The scattering length of the tail 1/r⁸ − 1/r¹² outside a hard core in the s wave, bounded by its Born series

In the continuum in three dimensions, H = −∇² + g v(r) (ħ = 1, mass ½), with v(r) = 1/r⁸ − 1/r¹² outside a hard core at r = 1, where the wavefunction vanishes. At zero energy and ℓ = 0 the radial function R approaches 1 − a/r. How tightly do N Born terms confine a at g = 150 and g = −89, and what changes with ℓ = 1?

Bounds are rounded outwards (lower ones down, upper ones up), as is the limit on the eigenvalues x, but coefficients in formulas go to the nearest. Percentages, except shares of μ, come from the printed numbers.

Expand r R = Σ(−g)ⁿfₙ from the free solution f₀ = r − 1. Later orders are bounded and solve −fₙ₊₁″ = v fₙ with fₙ₊₁(1) = 0. Then a = 1 + m₀g − m₁g² + m₂g³ − …, with mₙ = fₙ₊₁(∞).

v f₀ = 1/r⁷ − 1/r⁸ − 1/r¹¹ + 1/r¹²
f₁ = 26/3465 − 1/(30r⁵) + 1/(42r⁶) + 1/(90r⁹) − 1/(110r¹⁰)
m₀ = 26/3465 ≈ 0.007503608
m₁ = 301031/4481256780, m₂ ≈ 6.773317×10⁻⁷, m₃ ≈ 6.935359×10⁻⁹, m₄ ≈ 7.119315×10⁻¹¹, m₅ ≈ 7.311440×10⁻¹³, m₆ ≈ 7.509365×10⁻¹⁵

These are moments of a positive measure μ on the eigenvalues x of the Birman–Schwinger kernel K = √v (−∇²)⁻¹ √v, and a − 1 = ∫ g dμ/(1 + gx). Here Tr K = 17/1155 ≈ 0.014719 and Tr K² = 2883/26206180 ≈ 0.00011001, which exceeds each x², so 0 < x < 1/95. For g > −95, Jensen's inequality for dμ shows that 1 + (26g/3465)/(1 + 0.00895244g) is below a for repulsion and above it for attraction. For x dμ it gives a ≤ 1 + 26g/3465 − 0.0000671756g²/(1 + 0.0100830g). For (1 − 95x)dμ, whose mean is (m₁ − 95m₂)/(m₀ − 95m₁) ≈ 0.00252161, it gives a ≥ 1 + 0.00147535g/(1 + 0.00252161g) + 0.00602825g/(1 + g/95). With m₀m₂ − m₁² ≈ 5.6987×10⁻¹⁰, m₀m₃ − m₁m₂ ≈ 6.5401×10⁻¹² and m₁m₃ − m₂² ≈ 7.1085×10⁻¹⁵, the two-point Gauss rule sharpens the first formula to 1 + (26g/3465 + 0.0000189385g²)/(1 + 0.0114764g + 0.0000124739g²). Decimals are shown rounded, while these formulas, the Born sums and the bounds use unrounded ones. The tables use such rules for N moments, fixing nodes at the ends of the range as needed (Radau, Lobatto), and gaps are relative to a − 1 as found by direct integration.

At g = 150 the series diverges, its radius being below m₀/m₁ ≈ 111.7:
N | Born sum | lower | upper | gap
1 | 2.126 | 1.436 | 2.126 | 133%
2 | 0.6141 | 1.480 | 1.540 | 12%
3 | 2.900 | 1.5111 | 1.5240 | 2.5%
4 | −0.6109 | 1.51685 | 1.5198 | 0.57%
5 | 4.795 | 1.51702 | 1.517249 | 0.044%
6 | −3.533 | 1.51722058 | 1.517237 | 0.0032%
Direct integration (uncertified) gives 1.51722149, so the upper bound has 87% of the slack at N = 4.

At g = −89 the sector has no bound state, since 89 < 95:
N | Born sum | lower | upper | gap
1 | 0.3322 | −9.58 | 0.34 | 147%
2 | −0.1999 | −8.10 | −2.28 | 86%
3 | −0.6774 | −7.67 | −4.85 | 42%
4 | −1.113 | −7.30 | −5.689 | 24%
5 | −1.510 | −6.23 | −5.7379 | 7.3%
6 | −1.873 | −5.776 | −5.740526 | 0.53%
7 | −2.206 | −5.74150 | −5.7405888 | 0.014%
Direct integration (uncertified) gives −5.7405905, so the four-term sum misses by 69% and the Gauss rule by 0.77%.

With ℓ = 1, R approaches r − a/r², r²R = Σ(−g)ⁿfₙ, f₀ = r³ − 1 and −fₙ₊₁″ + 2fₙ₊₁′/r = v fₙ with fₙ₊₁(1) = 0:
v f₀ = 1/r⁵ − 1/r⁸ − 1/r⁹ + 1/r¹²
f₁ = 374/12285 − 1/(18r³) + 1/(54r⁶) + 1/(70r⁷) − 1/(130r¹⁰)
m₀ = 374/12285 ≈ 0.03044363
m₁ ≈ 0.0001423276, m₂ ≈ 9.277371×10⁻⁷, m₃ ≈ 6.308310×10⁻⁹
Now Tr K = 19/1755 ≈ 0.010826 and Tr K² = 54313/1076776740 ≈ 0.000050440, so 0 < x < 1/140. For g > −140, 1 + 0.0126059g/(1 + 0.00118318g) + 0.0178378g/(1 + g/140) ≤ a ≤ 1 + 374g/12285 − 0.000142328g²/(1 + 0.00651832g). At g = 150 that is 3.897 ≤ a ≤ 3.948, around the integrated 3.9196, a gap of 1.7% instead of 2.5%. The Gauss rule 1 + (374g/12285 + 0.0000864046g²)/(1 + 0.00751330g + 4.65167×10⁻⁶ g²) gives a ≥ 3.9174. Numerically, the largest x is 1/145.6 instead of 1/97.36, and its share of μ 64% instead of 85%.